Charge transfer with three strictly correlated electrons on 7 sites of a simple cubic lattice

A finite lattice model has three electrons, at most one per site. The sites are A (0,0,0), B (0,1,0), C (0,2,0), D (5,1,0), E (4,0,1), F (5,0,1), G (5,1,1). The screened pair energy 120 exp(−r/5)/r is rounded to w = 98, 64, 49, 40, 13, 12, 10, 9, 8, 8, 7 at squared distances r² = 1, 2, 3, 4, 17, 18, 21, 25, 26, 27, 30. For 0 ≤ x ≤ 0.7 the mean occupations are ρ = A x, B x, C x, D 0.4, E 1 − x, F 0.9 − x, G 0.7 − x. A plan is a mixture of configurations (lists of occupied sites) with these means, and V(x) is the least mean repulsion of any plan.

The pair energies are
   B  C D  E  F  G
A 98 40 8 13  8  8
B    98 9 12  8  8
C       8 10  7  8
D         49 64 98
E            98 64
F               98

Lower bounds. For a potential u on the sites, let c be the least of repulsion minus summed u over the 35 configurations. Averaging over a plan gives V(x) ≥ c + Σ u_i ρ_i(x), a line of slope u_A + u_B + u_C − u_E − u_F − u_G. Each u below is optimal at the stated x, and a configuration that attains c is in brackets.
1. At x = 0, u = (3, 2, 0, 129, 149, 178, 178) has c = 85 − 330 = −245 (AEG) and Σuρ = 485.4 − 500x, so V ≥ 240.4 − 500x.
2. At x = 0.7, u = (123, 181, 122, 1, 7, 0, 0) has c = 236 − 426 = −190 (ABC) and Σuρ = 7.4 + 419x, so V ≥ −182.6 + 419x.
3. Lines 1 and 2 cross at x ≈ 0.46, where u = (3, 3, 0, 25, 28, 38, 39) has c = 55 − 41 = 14 (ACF) and Σuρ = 99.5 − 99x, so V ≥ 113.5 − 99x.
4. Lines 1 and 3 cross at x ≈ 0.32, where u = (3, 2, 0, 96, 134, 144, 111) has c = 70 − 233 = −163 (ADE) and Σuρ = 379.7 − 384x, so V ≥ 216.7 − 384x.
5. Lines 2 and 3 cross at x ≈ 0.57, where u = (52, 110, 51, 1, 7, 0, 0) has c = 115 − 163 = −48 (ABD) and Σuρ = 7.4 + 206x, so V ≥ −40.6 + 206x.
6. Lines 1 and 4 cross at x ≈ 0.20, where u = (3, 2, 0, 96, 134, 163, 130) has c = 80 − 262 = −182 (ADF) and Σuρ = 410.1 − 422x, so V ≥ 228.1 − 422x.
7. Lines 3 and 4 cross at x ≈ 0.36, where u = (3, 3, 0, 25, 63, 73, 39) has c = 55 − 76 = −21 (ACF) and Σuρ = 166 − 169x, so V ≥ 145 − 169x.
8. Lines 3 and 5 cross at x ≈ 0.51, where u = (50, 108, 50, 0, 20, 13, 14) has c = 114 − 172 = −58 (ABG) and Σuρ = 41.5 + 161x, so V ≥ −16.5 + 161x.
9. Lines 1 and 6 cross at x ≈ 0.16, where u = (3, 2, 0, 96, 149, 178, 145) has c = 85 − 297 = −212 (AEG) and Σuρ = 449.1 − 467x, so V ≥ 237.1 − 467x.
10. Lines 4 and 7 cross at x ≈ 0.33, where u = (3, 2, 0, 25, 63, 73, 40) has c = 55 − 76 = −21 (ACF) and Σuρ = 166.7 − 171x, so V ≥ 145.7 − 171x.
11. Lines 5 and 8 cross at x ≈ 0.54, where u = (51, 109, 51, 1, 7, 0, 1) has c = 114 − 161 = −47 (ABG) and Σuρ = 8.1 + 203x, so V ≥ −38.9 + 203x.

Upper bounds. At both ends, and wherever the highest line changes, a plan attains it:
x = 0: 0.6 EFG + 0.3 DEF + 0.1 DEG costs 0.6·260 + 0.3·211 + 0.1·211 = 240.4.
Lines 1 and 9, x = 3.3/33 = 0.1: 0.4 DEF + 0.3 EFG + 0.1 AFG + 0.1 BEG + 0.1 CEG costs 0.4·211 + 0.3·260 + 0.1·114 + 0.1·84 + 0.1·82 = 190.4.
Lines 9 and 6, x = 9/45 = 0.2: 0.4 DEF + 0.2 AFG + 0.2 BEG + 0.1 CEF + 0.1 CEG costs 0.4·211 + 0.2·114 + 0.2·84 + 0.1·115 + 0.1·82 = 143.7.
Lines 6 and 4, x = 11.4/38 = 0.3: 0.3 ADF + 0.3 BEG + 0.2 CEF + 0.1 CEG + 0.1 DEF costs 0.3·80 + 0.3·84 + 0.2·115 + 0.1·82 + 0.1·211 = 101.5.
Lines 4 and 10, x = 71/213 = 1/3: 1/3 ADF + 1/3 BEG + 7/30 CEF + 1/15 CDE + 1/30 CEG costs (1/3)·80 + (1/3)·84 + (7/30)·115 + (1/15)·67 + (1/30)·82 = 88.7.
Lines 10 and 7, x = 0.7/2 = 0.35: 0.35 BEG + 0.3 ADF + 0.2 CEF + 0.1 CDE + 0.05 ACF costs 0.35·84 + 0.3·80 + 0.2·115 + 0.1·67 + 0.05·55 = 85.85.
Lines 7 and 3, x = 31.5/70 = 0.45: 0.35 ACF + 0.25 BEG + 0.2 BDE + 0.1 ADF + 0.1 CDE costs 0.35·55 + 0.25·84 + 0.2·70 + 0.1·80 + 0.1·67 = 68.95.
Lines 3 and 8, x = 130/260 = 0.5: 0.4 ACF + 0.4 BDE + 0.1 ACG + 0.1 BEG costs 0.4·55 + 0.4·70 + 0.1·56 + 0.1·84 = 64.
Lines 8 and 11, x = 22.4/42 = 8/15: 0.4 BDE + 11/30 ACF + 0.1 ACG + 1/15 ABG + 1/15 BCE costs 0.4·70 + (11/30)·55 + 0.1·56 + (1/15)·114 + (1/15)·120 = 2081/30.
Lines 11 and 5, x = 1.7/3 = 17/30: 1/3 ACF + 0.3 BDE + 2/15 ABG + 2/15 BCE + 0.1 ACD costs (1/3)·55 + 0.3·70 + (2/15)·114 + (2/15)·120 + 0.1·56 = 1142/15.
Lines 5 and 2, x = 142/213 = 2/3: 1/3 ACD + 1/3 BCE + 7/30 ABF + 1/15 ABD + 1/30 ABG costs (1/3)·56 + (1/3)·120 + (7/30)·114 + (1/15)·115 + (1/30)·114 = 1451/15.
x = 0.7: 0.3 ACD + 0.3 BCE + 0.2 ABF + 0.1 ABC + 0.1 ABD costs 0.3·56 + 0.3·120 + 0.2·114 + 0.1·236 + 0.1·115 = 110.7.
Mixing neighbouring plans attains it in between, so V is exact throughout. Its greatest sag below its end-to-end chord is 89.94, and relative to that the largest gap was 64% with 2 lines, 23% with 3 or 4, 6.8% with 5 or 6, 2.1% with 7 or 8 and 0.10% with 9 or 10.

At a kink two potentials are optimal, so their difference stops a combination of counts n from fluctuating:
x | slope | in every optimal plan
0.1 | −500 → −467 | n(DG) = 1
0.2 | −467 → −422 | n(EFG) = 2
0.3 | −422 → −384 | n(FG) = 1
1/3 | −384 → −171 | n(ABC) = 1
0.35 | −171 → −169 | n(B) − n(G) = 0
0.45 | −169 → −99 | n(EF) = 1
0.5 | −99 → 161 | 130n(B) + 75n(C) + 72n(A) + 17n(E) = 147, and also n(AB) = 1
8/15 | 161 → 203 | n(EFG) = 1
17/30 | 203 → 206 | n(AB) − n(G) = 1
2/3 | 206 → 419 | n(ABC) = 2
For any bias b between −99 and 161, V(x) − bx is least at x = 0.5.